Ising network of six spins with a uniform cavity mode

With Pauli matrices X, Y, Z, and no cut-off on the quanta, whose energy is the unit,
H = h + a†a + gV(a + a†), g = 0.3,
h = 0.5(X₁ + X₂ + X₃ + X₄ + X₅ + X₆) + Z₁Z₂ + Z₂Z₃ + Z₂Z₄ + Z₂Z₅ + Z₂Z₆ + Z₃Z₄ + Z₄Z₅ + Z₅Z₆,
V = Z₁ + Z₂ + Z₃ + Z₄ + Z₅ + Z₆.
Enclose the lowest energy E.

Bounds are rounded outwards (lower ones down, upper ones up). Gaps come from the printed numbers.

h has the lowest level −5.201. With |A|² = A†A, dropping |a + gV|² leaves h − 0.09V² ≥ −5.499, where
V² = 6 + 2(Z₁Z₂ + Z₁Z₃ + Z₁Z₄ + Z₁Z₅ + Z₁Z₆ + Z₂Z₃ + Z₂Z₄ + Z₂Z₅ + Z₂Z₆ + Z₃Z₄ + Z₃Z₅ + Z₃Z₆ + Z₄Z₅ + Z₄Z₆ + Z₅Z₆).
The bound ignores the commutators
C = [h, V] = −i(Y₁ + Y₂ + Y₃ + Y₄ + Y₅ + Y₆),
D = [V, C] = −2(X₁ + X₂ + X₃ + X₄ + X₅ + X₆),
C†C = 6 + 2(Y₁Y₂ + Y₁Y₃ + Y₁Y₄ + Y₁Y₅ + Y₁Y₆ + Y₂Y₃ + Y₂Y₄ + Y₂Y₅ + Y₂Y₆ + Y₃Y₄ + Y₃Y₅ + Y₃Y₆ + Y₄Y₅ + Y₄Y₆ + Y₅Y₆).

Eigenstates have ⟨[H, Va]⟩ = ⟨(C − V)a − gV²⟩ = 0. Adding cg times this and its adjoint turns the square into |a + g(1 − c)V − gcC|², and leaves h − g²[(1 + c²)V² − c(1 − c)D + c²C†C]. Its lowest level, a lower bound on E for any c, is at least −5.450 at c = 0.1, −5.440 at 0.15, −5.439 at 0.2, −5.446 at 0.25 and −5.463 at 0.3 (near the best of eleven values tried, 30 ms in all). For c = 0.2 the operator is
h − 0.0936V² + 0.0144D − 0.0036C†C = −0.5832 + 0.4712(X₁ + X₂ + X₃ + X₄ + X₅ + X₆) − 0.0072(Y₁Y₂ + Y₁Y₃ + Y₁Y₄ + Y₁Y₅ + Y₁Y₆ + Y₂Y₃ + Y₂Y₄ + Y₂Y₅ + Y₂Y₆ + Y₃Y₄ + Y₃Y₅ + Y₃Y₆ + Y₄Y₅ + Y₄Y₆ + Y₅Y₆) + 0.8128(Z₁Z₂ + Z₂Z₃ + Z₂Z₄ + Z₂Z₅ + Z₂Z₆ + Z₃Z₄ + Z₄Z₅ + Z₅Z₆) − 0.1872(Z₁Z₃ + Z₁Z₄ + Z₁Z₅ + Z₁Z₆ + Z₃Z₅ + Z₃Z₆ + Z₄Z₆).

The adiabatic bound works with the coordinate q = (a + a†)/2 instead. The zero-point energy of an oscillator of frequency κ gives a†a ≥ (1 − κ²)q² − (1 − κ)/2, and what is left can be minimized at each q. The lowest level of h + 0.6qV is concave in q, so it lies above its chords, and its slope is at most 3.6 in size. At q = 0, ±0.4, …, ±2.4 it is at least −5.201, −5.433, −5.849, −6.358, −6.957, −7.649, −8.426. With κ = 0.5 the worst piece is −5.017 − 1.04q + 0.75q² − 0.25, at q ≈ 0.693, so E ≥ −5.628. A finer and wider grid gives −5.620 at κ = 0.5, and a coherent state at q = 0.5 gives E ≤ −5.275.

Ritz gives −5.336 with 1 quantum, −5.372 with 2, −5.38269 with 4 and −5.3830816 with 8. From below, E ≥ x if every 64×64 pivot Fₙ = h + n − x − (n + 1)g²VFₙ₊₁⁻¹V is positive, where a completed square shows Fₙ ≥ n/2 for large n. With that and Ritz at 23 quanta, E is in [−5.3830818, −5.3830817] (80 ms). Relative to the shift from h's level (≈ 0.182) the gaps are 64% (square), 31% (commutator) and 130% (adiabatic).

uncertified means | h | V² | D | C†C
lowest level at c = 0 | −5.13 | 4.14 | 7.47 | 8.46
at c = 0.2 | −5.12 | 4.17 | 7.25 | 8.49
Ritz state, with ⟨a†a⟩ ≈ 0.20 | −5.08 | 3.97 | 6.94 | 9.04

As g varies, with the lower bounds on the left:
g | square | commutator (c) | adiabatic (κ) | E | coherent state
0.075 | −5.217 | −5.213 (0.2) | −5.234 (0.94) | [−5.210, −5.209] | −5.200
0.15 | −5.264 | −5.249 (0.2) | −5.320 (0.8) | [−5.237, −5.236] | −5.200
0.225 | −5.353 | −5.318 (0.2) | −5.446 (0.65) | [−5.290, −5.289] | −5.205
0.3 | −5.499 | −5.439 (0.2) | −5.620 (0.5) | [−5.384, −5.383] | −5.275
0.45 | −6.205 | −6.117 (0.15) | −6.350 (0.1) | [−5.984, −5.983] | −5.875
0.6 | −8.224 | −8.181 (0.05) | −8.563 (0.05) | [−8.095, −8.094] | −8.064